Casimir inequalities for a spin-(3/2, ½) Heisenberg strip with two sites, three triangles and one pentagon per cell

Each cell n ∈ ℤ has spins aₙ and bₙ of lengths 3/2 and ½ (ħ = 1), and

H = Σₙ [4 (aₙ·bₙ + aₙ·bₙ₊₁ + bₙ·aₙ₊₁ + bₙ·bₙ₊₂) + 3 aₙ·aₙ₊₁].

Bound the ground-state energy per cell, e, in exact rationals by adding angular momenta.

Bounds and percentage ranges are rounded outwards (lower ends down, upper ends up), but a fraction's decimal after ≈ is rounded to the nearest. The gap and percentages come from the printed bounds.

Averaged over n, let x = ⟨aₙ·bₙ⟩, y = ⟨aₙ·aₙ₊₁⟩, z = ⟨aₙ·bₙ₊₁ + bₙ·aₙ₊₁⟩/2 and u = ⟨bₙ·bₙ₊₂⟩, so that e = 4x + 3y + 8z + 4u. A block here is two groups of spins, with one coupling inside each and one between them. The pairs in a group of total length A add up to [A(A + 1) − Σs(s + 1)]/2, and groups of lengths A ≥ B have a scalar product in [−B(A + 1), AB]. A block's lowest level, averaged over its images under the lattice's symmetries, is a linear inequality on the means, and a linear program combines these.

Single bonds give x ≥ −5/4, y ≥ −15/4, z ≥ −5/4 and u ≥ −3/4, so e ≥ −5 − 45/4 − 10 − 3 = −117/4 = −29.25.

Blocks of three spins:
- (a₁ + b₁ + a₂)² ≥ 3/4 (spin ½ or more) puts its three pairs' sum at or above (3/4 − 2×15/4 − 3/4)/2, so x + y + z ≥ −15/4 (the last optimum had −25/4).
- With a₁ + a₂ of length 0, 1, 2 or 3, 4 b₁·(a₁ + a₂) + a₁·a₂ is at least 0 − 15/4 = −15/4, −4 − 11/4 = −27/4, −6 − 3/4 = −27/4 or −8 + 9/4 = −23/4, so 4x + y + 4z ≥ −27/4 (was −55/4).
- b₂·(a₁ + a₃) ≥ −½×(3 + 1), so z ≥ −1 (was −5/4).
- With b₁ + b₃ of length 0 or 1, 2 a₂·(b₁ + b₃) + 5 b₁·b₃ is at least 0 − 15/4 = −15/4 or −5 + 5/4 = −15/4, so 4z + 5u ≥ −15/4 (was −35/4).
Then e = (8/3)(x + y + z) + (1/3)(4x + y + 4z) + (4/5)z + (4/5)(4z + 5u) ≥ −10 − 9/4 − 4/5 − 3 = −321/20 = −16.05. An optimal point is x = 0, y = −11/4, z = −1, u = 1/20.

Blocks of four spins:
- With a₂ + b₂ of length 1 or 2, (a₁ + a₃)·(a₂ + b₂) + 2 a₂·b₂ is at least −4 − 5/2 = −13/2 or −8 + 3/2 = −13/2, so x + y + z ≥ −13/4 (was −15/4).
Then e = (8/3)(x + y + z) + (1/3)(4x + y + 4z) + (4/5)z + (4/5)(4z + 5u) ≥ −26/3 − 9/4 − 4/5 − 3 = −883/60 ≈ −14.7167. An optimal point is x = −1/6, y = −25/12, z = −1, u = 1/20. Such blocks of five or six gain nothing in x, y, z and u alone.

Bring in the uncoupled p = ⟨aₙ·bₙ₊₂ + bₙ·aₙ₊₂⟩/2 and q = ⟨aₙ·aₙ₊₂⟩, which must cancel in the end:
- Of the 12 choices of length for b₁ + a₂ + b₃ and a₁ + a₃, 6 (a₁ + a₃)·(b₁ + a₂ + b₃) + 16 (b₁·a₂ + b₁·b₃ + a₂·b₃) + a₁·a₃ is least at (½, 2), (½, 3) and (3/2, 3), the first giving −9 − 36 − 3/4 = −183/4, so 12x + 12y + 32z + 16u + 12p + q ≥ −183/4.
- With a₁ + a₂ + a₃ of length ½, 3/2, 5/2, 7/2 or 9/2, 5 b₂·(a₁ + a₂ + a₃) + a₁·a₂ + a₁·a₃ + a₂·a₃ is at least −9, −10, −10, −9 or −7, so 5x + 2y + 10z + q ≥ −10.
- With a₁ + a₃ and a₂ + b₂ of lengths (0, 1), (0, 2), (1, 1), (1, 2), (2, 1), (2, 2), (3, 1) or (3, 2), 3 (a₁ + a₃)·(a₂ + b₂) + a₁·a₃ + 6 a₂·b₂ is at least −45/4, 3/4, −65/4, −29/4, −69/4, −57/4, −69/4 or −69/4, so 6x + 6y + 6z + q ≥ −69/4.
- With a₁ + b₁ and a₃ + b₃ of lengths (1, 1), (1, 2), (2, 1) or (2, 2), −2 (a₁ + b₁)·(a₃ + b₃) + a₁·b₁ + 2 a₃·b₃ is at least −2 − 5/4 − 5/2 = −23/4, −4 − 5/4 + 3/2 = −15/4, −4 + 3/4 − 5/2 = −23/4 or −8 + 3/4 + 3/2 = −23/4, so 3x − 2u − 4p − 2q ≥ −23/4.
- With a₁ + b₁ of length 1 or 2, −4 a₃·(a₁ + b₁) + 3 a₁·b₁ is at least −6 − 15/4 = −39/4 or −12 + 9/4 = −39/4, so 3x − 4p − 4q ≥ −39/4.
Then e = (13/216)(12x + 12y + 32z + 16u + 12p + q) + (11/72)(5x + 2y + 10z + q) + (71/216)(6x + 6y + 6z + q) + (13/144)(3x − 2u − 4p − 2q) + (13/144)(3x − 4p − 4q) + (139/216)(4z + 5u) ≥ −793/288 − 55/36 − 1633/288 − 299/576 − 169/192 − 695/288 = −991/72 ≈ −13.7639. An optimal point is x = −5/36, y = −173/72, z = −5/8, u = −1/4, p = 7/12, q = 7/4.

Bring in the uncoupled r = ⟨aₙ·bₙ₊₃ + bₙ·aₙ₊₃⟩/2 and t = ⟨bₙ·bₙ₊₄⟩, which must cancel in the end:
- With a₁ + b₁ + a₃ + b₃ of length 0, 1, 2, 3 or 4, 8 a₂·(a₁ + b₁ + a₃ + b₃) + 3 (a₁·b₁ + a₁·a₃ + a₁·b₃ + b₁·a₃ + b₁·b₃ + a₃·b₃) is at least −27/2, −61/2, −81/2, −87/2 or −87/2, so 6x + 16y + 16z + 3u + 6p + 3q ≥ −87/2.
- With b₁ + a₂ + a₃ + a₄ of length 0, 1, 2, 3, 4 or 5, 4 b₃·(b₁ + a₂ + a₃ + a₄) + b₁·a₂ + b₁·a₃ + b₁·a₄ + a₂·a₃ + a₂·a₄ + a₃·a₄ is at least −6, −9, −9, −8, −6 or −3, so 4x + 2y + 9z + 4u + p + q + r ≥ −9.
- With b₁ + a₂ + a₃ + a₄ + b₅ of length ½, 3/2, 5/2, 7/2, 9/2 or 11/2, 5 b₃·(b₁ + a₂ + a₃ + a₄ + b₅) + b₁·a₂ + b₁·a₃ + b₁·a₄ + b₁·b₅ + a₂·a₃ + a₂·a₄ + a₂·b₅ + a₃·a₄ + a₃·b₅ + a₄·b₅ is at least −39/4, −43/4, −43/4, −39/4, −31/4 or −19/4, so 5x + 2y + 12z + 10u + 2p + q + 2r + t ≥ −43/4.
- With a₃ + b₃ + a₄ of length ½, 3/2, 5/2 or 7/2, −3 b₁·(a₃ + b₃ + a₄) + a₃·b₃ + a₃·a₄ + b₃·a₄ is at least −3/4 − 15/4 = −9/2, −9/4 − 9/4 = −9/2, −15/4 + 1/4 = −7/2 or −21/4 + 15/4 = −3/2, so x + y + z − 3u − 3p − 3r ≥ −9/2.
- With b₁ + a₂ + a₃ of length ½, 3/2, 5/2 or 7/2, −3 b₅·(b₁ + a₂ + a₃) + b₁·a₂ + b₁·a₃ + a₂·a₃ is at least −3/4 − 15/4 = −9/2, −9/4 − 9/4 = −9/2, −15/4 + 1/4 = −7/2 or −21/4 + 15/4 = −3/2, so y + z − 2p − 3r − 3t ≥ −9/2.
- With b₁ + a₂ and a₄ + b₅ of lengths (1, 1), (1, 2), (2, 1) or (2, 2), −2 (b₁ + a₂)·(a₄ + b₅) + b₁·a₂ + 2 a₄·b₅ is at least −2 − 5/4 − 5/2 = −23/4, −4 − 5/4 + 3/2 = −15/4, −4 + 3/4 − 5/2 = −23/4 or −8 + 3/4 + 3/2 = −23/4, so 3z − 2q − 4r − 2t ≥ −23/4.
- With b₁ + b₅ of length 0 or 1, −2 a₃·(b₁ + b₅) + 3 b₁·b₅ is at least 0 − 9/4 = −9/4 or −3 + 3/4 = −9/4, so −4p + 3t ≥ −9/4.
Then e = (21595/182103)(6x + 16y + 16z + 3u + 6p + 3q) + (4787/60701)(4x + 2y + 9z + 4u + p + q + r) + (24716/60701)(5x + 2y + 12z + 10u + 2p + q + 2r + t) + (3075/60701)(x + y + z − 3u − 3p − 3r) + (17937/60701)(3x − 2u − 4p − 2q) + (14546/182103)(y + z − 2p − 3r − 3t) + (7612/60701)(3z − 2q − 4r − 2t) + (5054/182103)(−4p + 3t) ≥ −626255/121402 − 43083/60701 − 265697/60701 − 27675/121402 − 412551/242804 − 21819/60701 − 43769/60701 − 7581/121402 = −3233045/242804 ≈ −13.3155.

All two-group blocks of up to six among nine consecutive spins (ordered a₁, b₁, a₂, …), with 13 unknowns, give e ≥ −13.0108 from 12 inequalities, a separate certificate that is not printed. The uncoupled p, q, r and t were picked with hindsight, by trying subsets of the means in this program's certificate.

From above, take products of blocks in which two groups at full length are coupled to their least total spin. The projection theorem gives the moments, and a bond between blocks has their product. Periods of 1, 2, 3 and 4 cells were searched.
- Single spins, repeated every two cells: point a₁, b₁ up and a₂, b₂ down. Then x = 3/4, y = −9/4, z = −3/4 and u = 1/4, so e ≤ −35/4 = −8.75.
- Pairs, repeated every two cells: couple a₂ with b₁ to total spin 1, pointing down, so that ⟨b₁·a₂⟩ = −5/4, ⟨aᶻ₂⟩ = −5/4 and ⟨bᶻ₁⟩ = 1/4; likewise a₃ with b₂, pointing up. Then x = 5/16, y = −25/16, z = (−2×5/4 − 2×5/16)/4 = −25/32 and u = 1/16, so e ≤ −151/16 = −9.4375.
- Up to four spins, repeated every four cells: couple a₁ + a₃ (spin 3) with b₂ to total spin 5/2, pointing up, so that, for example, ⟨a₁·b₂⟩ = −1, ⟨aᶻ₁⟩ = 10/7 and ⟨bᶻ₂⟩ = −5/14; likewise a₂ + a₄ with b₃, pointing down; point b₁ up and b₄ down. Then x = (2×5/7 + 2×25/49)/4 = 30/49, y = −100/49, z = (−4×5/7 − 4×1)/8 = −6/7 and u = 5/28, so e ≤ −481/49 ≈ −9.8163.

Numerically, weighted clusters of 9 spins certify e ≥ −12.565 (0.6 s for the best cluster tried), and a matrix-product state of bond dimension 32 certifies e ≤ −11.884 (1 s). The gap between the rational bounds −13.0108 (from all two-group blocks) and −481/49 is 3.19, about 27% of |e| ≈ 11.884. By the numerical bounds, the rational lower bound's own error is 13 to 36% of that gap.

The matrix-product state has x = 0.4905, y = −2.3943, z = −0.9027, u = 0.1394, p = 0.4722, q = 1.8212, r = −0.3742 and t = 0.0797 (uncertified). Its excess over −3233045/242804, which includes its own error, is the sum of each inequality's slack times its multiplier:

inequality | slack | multiplier | product
6x + 16y + 16z + 3u + 6p + 3q ≥ −87/2 | 2.4060 | 21595/182103 | 0.2853
4x + 2y + 9z + 4u + p + q + r ≥ −9 | 0.5259 | 4787/60701 | 0.0415
5x + 2y + 12z + 10u + 2p + q + 2r + t ≥ −43/4 | 1.0724 | 24716/60701 | 0.4367
x + y + z − 3u − 3p − 3r ≥ −9/2 | 0.9813 | 3075/60701 | 0.0497
3x − 2u − 4p − 2q ≥ −23/4 | 1.4115 | 17937/60701 | 0.4171
y + z − 2p − 3r − 3t ≥ −9/2 | 1.1421 | 14546/182103 | 0.0912
3z − 2q − 4r − 2t ≥ −23/4 | 0.7369 | 7612/60701 | 0.0924
−4p + 3t ≥ −9/4 | 0.6003 | 5054/182103 | 0.0167

These products, from the rounded means, add up to 1.4306.

With coupling J on the x, z and u bonds, e = Jx + 3y + 2Jz + Ju. Keep to coupled pairs. Other blocks then matter too:
- a₂·(a₁ + a₃) ≥ −3/2×(3 + 1), so y ≥ −3.
- a₂·(a₁ + b₁ + a₃) ≥ −3/2×(7/2 + 1), so 2y + z ≥ −27/4.
- a₂·(a₁ + b₁ + a₃ + b₃) ≥ −3/2×(4 + 1), so y + z ≥ −15/4.

J | optimal x, y, z, u | e ≥
0 to 5/2 | 1/2, −3, −3/4, −3/20 | −9 − (23/20)J
5/2 to 3 | 1/2, −11/4, −1, 1/20 | −33/4 − (29/20)J
3 to 12 | −1/6, −25/12, −1, 1/20 | −25/4 − (127/60)J